Is there a bond in the 4pσ state of BH⁵⁺?

An electron in ℝ³ has H = −½Δ − 5/r_A − 1/r_B in atomic units, with A and B fixed R apart. In ξ = (r_A+r_B)/R and η = (r_B−r_A)/R, the level that becomes 4p in the united atom, 4pσ, has axial angular momentum m = 0, 2 nodes in ξ and one node in η. With its energy E(R), does W = E + 5/R have a well, or dip under its limit at infinite R?

Bounds are rounded outwards (lower ones down, upper ones up), with distances after "good to" rounded up. The percentage and the limit on t come from the printed numbers, and are rounded down.

3sσ and 4pσ never cross, so at large R they end at −25/18 (n = 3 on A) and −25/32 (n = 4 on A), 4pσ with parabolic numbers n₁ = 2, n₂ = 1. There W ≈ −25/32 + 4/R + 6/(5R²) + 72/(25R³) (uncertified), which repels at long range through the charges 1 and 4 of the fragments.

With E = −2p²/R², 2r_Ar_B(H−E) is the sum of X = −∂(ξ²−1)∂ + p²(ξ²−1) − 6Rξ on ξ > 1 and Y = −∂(1−η²)∂ + p²(1−η²) − 4Rη on |η| < 1. X's third eigenvalue α and Y's second β grow with p and cancel at the level, so 4pσ lies above a trial energy exactly when α + β > 0 there. On Laguerre and Legendre series, X and Y are diagonal plus a sum of squares. Dropping the squares beyond a cut gives exact floors under α and β, and zeroing the coefficients beyond it gives ceilings. At R = 54.9, cuts at N Laguerre and L Legendre terms give:
N | L | W ≥ | W ≤ | above −25/32?
4 | 13 | −0.8464 | −0.6105 | undecided
4 | 15 | −0.7979 | −0.6624 | undecided
4 | 17 | −0.7557 | −0.6909 | yes
4 | 19 | −0.7227 | −0.7031 | yes
4 | 21 | −0.7111 | −0.7069 | yes
4 | 24 | −0.7082 | −0.7079 | yes

By the virial theorem the product RE falls as R grows, with slope −⟨−½Δ⟩. So a floor under E at R keeps W ≥ −25/32 inwards as far as (RE + 5)/(−25/32). From R = 60:
E(60) ≥ −0.798, so RW ≥ 60×(−0.798) + 5 = −42.88, good to 54.9.
E(54.9) ≥ −0.8, so RW ≥ 54.9×(−0.8) + 5 = −38.92, good to 49.9.
E(49.9) ≥ −0.801, so RW ≥ 49.9×(−0.801) + 5 = −34.9699, good to 44.8.
E(44.8) ≥ −0.803, so RW ≥ 44.8×(−0.803) + 5 = −30.9744, good to 39.7.
E(39.7) ≥ −0.806, so RW ≥ 39.7×(−0.806) + 5 = −26.9982, good to 34.6.
E(34.6) ≥ −0.81, so RW ≥ 34.6×(−0.81) + 5 = −23.026, good to 29.5.
E(29.5) ≥ −0.814, so RW ≥ 29.5×(−0.814) + 5 = −19.013, good to 24.4.
E(24.4) ≥ −0.821, so RW ≥ 24.4×(−0.821) + 5 = −15.0324, good to 19.3.
E(19.3) ≥ −0.83, so RW ≥ 19.3×(−0.83) + 5 = −11.019, good to 14.2.
E(14.2) ≥ −0.846, so RW ≥ 14.2×(−0.846) + 5 = −7.0132, good to 9.
E(9) ≥ −0.877, so RW ≥ 9×(−0.877) + 5 = −2.893, good to 3.8.
E(3.8) ≥ −0.962, so RW ≥ 3.8×(−0.962) + 5 = 1.3444, which isn't negative.
These 12 steps (0.1 s) prove W ≥ −25/32 for all R ≤ 60. They exclude neither a well above −25/32 nor one beyond 60. The 4/R alone would allow steps of 4/(25/32) ≈ 5.12; the first is 5.1, and the shortest but the last 5.

At R = 54.9, E ≤ −0.79905 lies at least 0.0178 under −25/32, which is at least 19.5% of the repulsion 5/54.9. Multiplying both charges by t and dividing R by t multiplies E by t² and the repulsion by t³, so 4pσ would dip under its limit for t < 0.195.